Exactly solvable pieces for the SU(4) Heisenberg model on the Union Jack lattice, J = (1, 2/3)

SU(4) spins, each with four colours, sit on the infinite Union Jack lattice (the dual of the tiling 4.8²). Its 2D cell has two sites (A, B), and A(1,0) is A shifted by (1,0) cells. Each cell's six bonds form two symmetry classes:
class 1, J₁ = 1: A–A(1,0), A–A(0,1) (making a connected net)
class 2, J₂ = 2/3: A–B, A–B(1,0), A–B(0,−1), A–B(1,−1) (making a connected net)
H = Σ J Pᵢⱼ counts each bond once, and Pᵢⱼ swaps two sites' colours. Bound the ground-state energy per site, e.

Decimal bounds are rounded outwards (lower ones down, upper ones up). Gaps and percentages come from the printed numbers.

Let pₖ be the mean of ⟨P⟩ over class k. The classes have 1 and 2 bonds per site, so e = p₁ + (4/3)p₂. An operator inequality on a small piece, averaged over its symmetry copies, constrains p₁ and p₂ in any state. Minimizing e under such constraints gives a lower bound. A piece's sites are numbered as listed. The sum C of all swaps within a set equals Σ (column − row) over the boxes of its Young diagram, which has at most four rows, and subsets' diagrams combine by the Littlewood–Richardson rule. Diagrams are given by row lengths, in the order of the C terms.

Single bonds allow −1 ≤ p₁, p₂ ≤ 1, so e ≥ −7/3, with the optimum p = (−1, −1).

Stars.
(a) On the four-arm star {A, B, B(1,0), B(0,−1), B(1,−1)}, P₁₂+P₁₃+P₁₄+P₁₅ = C(1…5) − C(2…5) has minimum −3, at [2,1³] [2,1,1] (C = −5, −2), and next −2, for example at [2,2,1] [2,2] (C = −2, 0). Its four bonds of class 2 give 4p₂ ≥ −3, which the last optimum's −4 violates.
(b) On the eight-arm star {A, B, A(1,0), A(−1,0), A(0,1), A(0,−1), B(1,0), B(0,−1), B(1,−1)}, P₁₂+P₁₃+P₁₄+P₁₅+P₁₆+P₁₇+P₁₈+P₁₉ = C(1…9) − C(2…9) has minimum −3, at [3,3,2,1] [3,3,2] (C = −3, 0), [4,2,2,1] [4,2,2] (C = −1, 2), [4,3,1,1] [4,3,1] (C = 1, 4) and others, and next −2. Its bonds 1–3, 1–4, 1–5, 1–6 (class 1) and 1–2, 1–7, 1–8, 1–9 (class 2) give 4p₁ + 4p₂ ≥ −3, which the last optimum's −8 violates.
By (a) and (b), e = (1/12)(4p₂) + (1/4)(4p₁ + 4p₂) ≥ −1/4 − 3/4 = −1, now at p = (0, −3/4).

Simplices gain nothing, as p = (0, −3/4) still satisfies the one inequality kept for these pieces: p₁ + 2p₂ ≥ −3, from equal weights on the triangle {A, B, A(0,1)}.

Complete multipartite pieces.
(c) On the square pyramid {B(1,0), A, A(1,1), A(1,0), A(0,1)}, P₁₂+P₁₃+P₁₄+P₁₅+P₂₄+P₂₅+P₃₄+P₃₅ = C(1…5) − C(4,5) − C(2,3) has minimum −5, at [2,1³] [2] [1,1] (C = −5, 1, −1), up to swapping like groups of sites, and next −4, at [2,2,1] [2] [2] (C = −2, 1, 1). Its bonds 2–4, 2–5, 3–4, 3–5 (class 1) and 1–2, 1–3, 1–4, 1–5 (class 2) give 4p₁ + 4p₂ ≥ −5, which the last optimum's −3 satisfies.
They gain nothing, as p = (0, −3/4) still satisfies all 4 inequalities kept for these pieces. The others aren't listed here.

Pieces with weighted inner bonds gain nothing, as p = (0, −3/4) still satisfies all 32 inequalities kept for these pieces, which aren't listed here.

Trial states give upper bounds.
A group of n sites, antisymmetrized in n colours, has P = −1 inside. Between groups of n and m sites with s colours in common, ⟨P⟩ = s/(nm).
Colour {A, B, A(0,1), B(1,0)} with 1,2,3,4, and repeat by (1,1) and (1,−1). Then p₁ = (−1 + 3 × 1/4)/4 = −1/16 and p₂ = (4 × (−1) + 4 × 1/4)/8 = −3/8, so e ≤ −9/16 = −0.5625.
Random colours have e = 7/12, and the trial state gains 55/48 on that.

Each row keeps the pieces above it, except in the last column. Gaps run from the exact fractions above to the −9/16 of the trial state, relative to that gain.
pieces added | inequalities kept for these pieces (the strongest for each left side) | e ≥ | gap | e ≥ from these and single bonds
single bonds | 4 | −2.3334 | 155% | −2.3334
stars | 7 | −1.0000 | 38% | −1.0000
simplices | 1 | −1.0000 | 38% | −2.3334
complete multipartite pieces | 4 | −1.0000 | 38% | −1.5834
pieces with weighted inner bonds | 32 | −1.0000 | 38% | −1.5926
The last column also rests on:
  −p₁ + 4p₂ ≥ −3, from weights 2 (1–2, 1–3) and −1 (2–3) on the triangle {B, A, A(−1,0)}
  8p₁ + 4p₂ ≥ −7, from weights 2 (2–4, 2–5, 3–4, 3–5) and 1 (1–2, 1–3, 1–4, 1–5) on the square pyramid {B, A, A(−1,1), A(−1,0), A(0,1)}
  for complete multipartite pieces, e = (1/3)p₂ + (1/4)(4p₁ + 4p₂) ≥ −1/3 − 5/4 = −19/12
  for pieces with weighted inner bonds, e = (5/27)(−p₁ + 4p₂) + (4/27)(8p₁ + 4p₂) ≥ −5/9 − 28/27 = −43/27
Of the inequalities kept in all rows together, 38 aren't printed above, as no bound in the table needs them.

So −1.0000 ≤ e ≤ −0.5625. The trial state leaves slack 3/2 in (a) and 5/4 in (b). Multiplied by 1/12 and 1/4, that is 29% and 71% of the gap of 7/16. With e ≤ −9/16, single bonds and the lettered inequalities force p₁ ≤ 0.438; −0.750 ≤ p₂ ≤ 0.329.

Varying J₂ alone also uses:
  4p₁ ≥ −3, from equal weights on the four-arm star {A, A(1,0), A(−1,0), A(0,1), A(0,−1)}
The bound is then a broken line:
J₂ | optimal p | e ≥
0 to 1/2 | (−3/4, 0) | −3/4
1/2 to 2 | (0, −3/4) | −(3/2)J₂